Lower bounds from smaller clusters, for charges (−3, −2, +2, +3) of masses (5, 3, 1.5, 1) in a plane

Four point charges move in a continuous plane, with H = Σ pᵢ²/2mᵢ + Σᵢ<ⱼ qᵢqⱼ/rᵢⱼ and ħ = 1. Particles 1 to 4 have charges −3, −2, +2, +3 and masses 5, 3, 1.5, 1. E is the bottom of the spectrum, at zero total momentum. Labels such as 13 name groups of particles. Bound E by splitting H.

Bounds are rounded outwards (lower ones down, upper ones up), with each ν in the sums over pairs rounded down. Gaps, and percentages of them, come from the printed numbers.

If H is split into pieces, E is at least the sum of their ground energies. An attraction −g/r with kinetic energy νk²/2, where the momentum k is conjugate to the separation, has the ground energy −2g²/ν. An isolated pair has ν = 1/mᵢ + 1/mⱼ:
attracting pairs | g | ν | energy alone
13 | 6 | 13/15 | −83.08
14 | 9 | 1.2 | −135
23 | 4 | 1 | −32
24 | 6 | 4/3 | −54

Drop the repulsions (12, 34) and divide each particle's kinetic energy equally among its attractions. Rounded down, the pairs get ν₁₃ = 13/30; ν₁₄ = 0.6; ν₂₃ = 0.5; ν₂₄ = 2/3, so E ≥ −2[36/(13/30) + 81/0.6 + 16/0.5 + 36/(2/3)] ≥ −608.16. Better, particle 1 gives 0.44 to 13 and 0.56 to 14; 2 gives 0.38 to 23 and 0.62 to 24; 3 gives 0.66 to 13 and 0.34 to 23; 4 gives 0.68 to 14 and 0.32 to 24. Then ν₁₃ = 0.528; ν₁₄ = 0.792; ν₂₃ = 0.3533; ν₂₄ = 0.5266, and E ≥ −2[36/0.528 + 81/0.792 + 16/0.3533 + 36/0.5266] ≥ −568.21.

At zero total momentum p₁ can be eliminated, and any combination Σcₙpₙ with cⱼ − cᵢ = 1 (and c₁ = 0) is conjugate to the separation of i and j. A semidefinite program picks
k₁₃ = 0.325p₂ + p₃ + 0.158p₄, ν₁₃ = 0.689
k₁₄ = 0.332p₂ + 0.17p₃ + p₄, ν₁₄ = 0.997
k₂₃ = −0.498p₂ + 0.502p₃ − 0.112p₄, ν₂₃ = 0.533
k₂₄ = −0.525p₂ − 0.128p₃ + 0.475p₄, ν₂₄ = 0.788
To three decimals, Σνk² is 0.532p₂² + 0.865p₃² + 1.199p₄² + 0.4p₂·p₃ + 0.399p₂·p₄ + 0.401p₃·p₄, and twice the kinetic energy is 0.533p₂² + 0.867p₃² + 1.2p₄² + 0.4p₂·p₃ + 0.4p₂·p₄ + 0.4p₃·p₄. Unrounded, the latter minus the former is positive semidefinite. So E ≥ −2[36/0.689 + 81/0.997 + 16/0.533 + 36/0.788] ≥ −418.40.

A triple can also keep part of a repulsion. Each takes a positive part of the kinetic form, which fixes its three ν (rounded here, with their shares of the isolated values; the rest of each is spent in triples that lack that pair). Its energy is at least inf (hφ)/φ for its Hamiltonian h and any φ > 0 (Barta). Here log φ is a polynomial of 255 terms in compactified distances, and Bernstein expansions verify the infimum. With optimized shares:
134: potential −4.44/r₁₃ − 4.59/r₁₄ + 5.28/r₃₄, with ν₁₃ = 0.5263 (61%), ν₁₄ = 0.5371 (45%), ν₃₄ = 0.4472 (27%). Its pair 14 alone would have −78.45, and the triple is above −80.484.
234: potential −0.96/r₂₃ − 0.6/r₂₄ + 0.72/r₃₄, with ν₂₃ = 0.1818 (18%), ν₂₄ = 0.1124 (8.4%), ν₃₄ = 0.0281 (1.7%). Its pair 23 alone would have −10.14, and the triple is above −11.616, by a smaller φ of 71 terms.
123: potential −1.56/r₁₃ − 3.04/r₂₃ + 1.68/r₁₂, with ν₁₃ = 0.3003 (35%), ν₂₃ = 0.6165 (62%), ν₁₂ = 0.0909 (17%). Its pair 23 alone would have −29.98, and the triple is above −34.229.
124: potential −4.41/r₁₄ − 5.4/r₂₄ + 4.32/r₁₂, with ν₁₄ = 0.6518 (54%), ν₂₄ = 1.0162 (76%), ν₁₂ = 0.1433 (27%). Its pair 14 alone would have −59.68, and the triple is above −79.189.
So E ≥ −80.484 − 11.616 − 34.229 − 79.189 ≥ −205.52.

From above, 200 correlated Gaussians give E ≤ −178.74, in ball arithmetic. Relative to that energy:
pieces | E ≥ | gap | seconds
pairs, equal shares | −608.16 | 240% | –
pairs, tuned shares | −568.21 | 218% | –
pairs, mixed momenta | −418.40 | 134% | 0.04
triples | −205.52 | 15% | 270
Thus −205.52 ≤ E ≤ −178.74, from the row for triples. Triples close 89% of the gap that pairs leave.

The rest is uncertified. The triples' own trial energies add up to −201.44, so up to about 15% of their gap comes from bounding them, and the rest from the splitting. With the repulsions dropped, the best triples would give about −397. In the Gaussian state the repulsion is 61.2 (12) and 64.2 (34), or 52% of the pairs' gap of 239.66. Each triple's mean in that state exceeds its bound. The last column is the loss, relative to |E|, of the best splitting without that triple and its copies.
triple | mean | excess, over all copies | loss without it
134 | −70.566 | 9.918 | 24%
234 | −7.058 | 4.558 | 0.57%
123 | −29.262 | 4.967 | 4.3%
124 | −71.855 | 7.334 | 29%

The relaxations' optimal ⟨1/r⟩, beside the Gaussian state's:
pairs | coupling | pairs' optimum | triples' optimum | Gaussians
12 | +6 | dropped | 9.9 | 10.2
13 | −6 | 34.8 | 20 | 18.2
14 | −9 | 36.1 | 25 | 26.0
23 | −4 | 30.0 | 17 | 14.4
24 | −6 | 30.5 | 17 | 13.7
34 | +6 | dropped | 7.9 | 10.7